A Robin wall in a linear-plus-cubic potential

A particle on x > 0, with ψ′(0) = −(3/2)ψ(0), has H = −d²/dx² + V with V = x³/4 − x/2 (ħ²/2m = 1). Enclose its lowest energy E₀.

Bounds are rounded outwards (lower ones down, upper ones up). Gaps and percentages come from the rounded numbers as printed.

The energy is ∫(ψ′² + Vψ²) − (3/2)ψ(0)². Completing the square with any W gives ∫((ψ′ + Wψ)² + Uψ²), with U = V + W′ − W², plus a boundary term. The boundary term is (W(0) − 3/2)ψ(0)², so W(0) = 3/2 gives E₀ ≥ inf U.

For W = 3/2, U = x³/4 − x/2 − 9/4, and
  U + 101/40 = x³/4 − x/2 + 11/40 = (x − 4/5)²(x/4 + 11/30) + (1/30)(x − 11/10)² ≥ 0
so E₀ ≥ −101/40 = −2.525.

With W = 3/2 + ax, inf U is largest near a = −0.142. For W = 3/2 − x/8, U = x³/4 − x/2 − 1/8 − (x²/64 − 3x/8 + 9/4), and
  U + 603/250 = x³/4 − x²/64 − x/8 + 37/1000 = (x − 2/5)²(x/4 + 1/32) + (49/320)(x − 16/35)² ≥ 0
so E₀ ≥ −603/250 = −2.412.

With W = 3/2 + ax/(x + 2), inf U is largest near a = −0.286. For W = 3/2 − 7x/(24(x + 2)), U = x³/4 − x/2 − 7/(12(x + 2)²) − (29x + 72)²/(576(x + 2)²), and
  (x + 2)²(U + 115/48) = x⁵/4 + x⁴ + x³/2 − 613x²/576 + x/3 = x(x − 1/2)²(x²/4 + 155x/144 + 4/3) + 25x⁴/144 + 13x³/72 ≥ 0
so E₀ ≥ −115/48 > −2.396.

Upper bound. In this form of the energy a trial state needs no condition at 0. Take ψ = φ = e^(−3x/2), so that ψ′/φ = −3/2. Averaging over the normalized φ², ⟨xⁿ⁺¹⟩/⟨xⁿ⟩ = (n + 1)/3, so ⟨x⟩ = 1/3 and ⟨x³⟩ = 2/9. Then
  kinetic = 9/4
  potential = ⟨x³/4 − x/2⟩ = 1/18 − 1/6 = −1/9
Also ψ(0)²/∫φ² = 3, so E₀ ≤ (9/4 − 1/9 − 9/2) = −85/36 < −2.361.

So −2.396 ≤ E₀ ≤ −2.361, a gap of 22% of the height above the sum of min V and the bare contact level (0.157). Numerically (uncertified) E₀ ≈ −2.3647. On the same scale the lower bounds −2.525, −2.412 and −2.396 miss it by 102%, 30% and 20%, and the upper by 2.4%.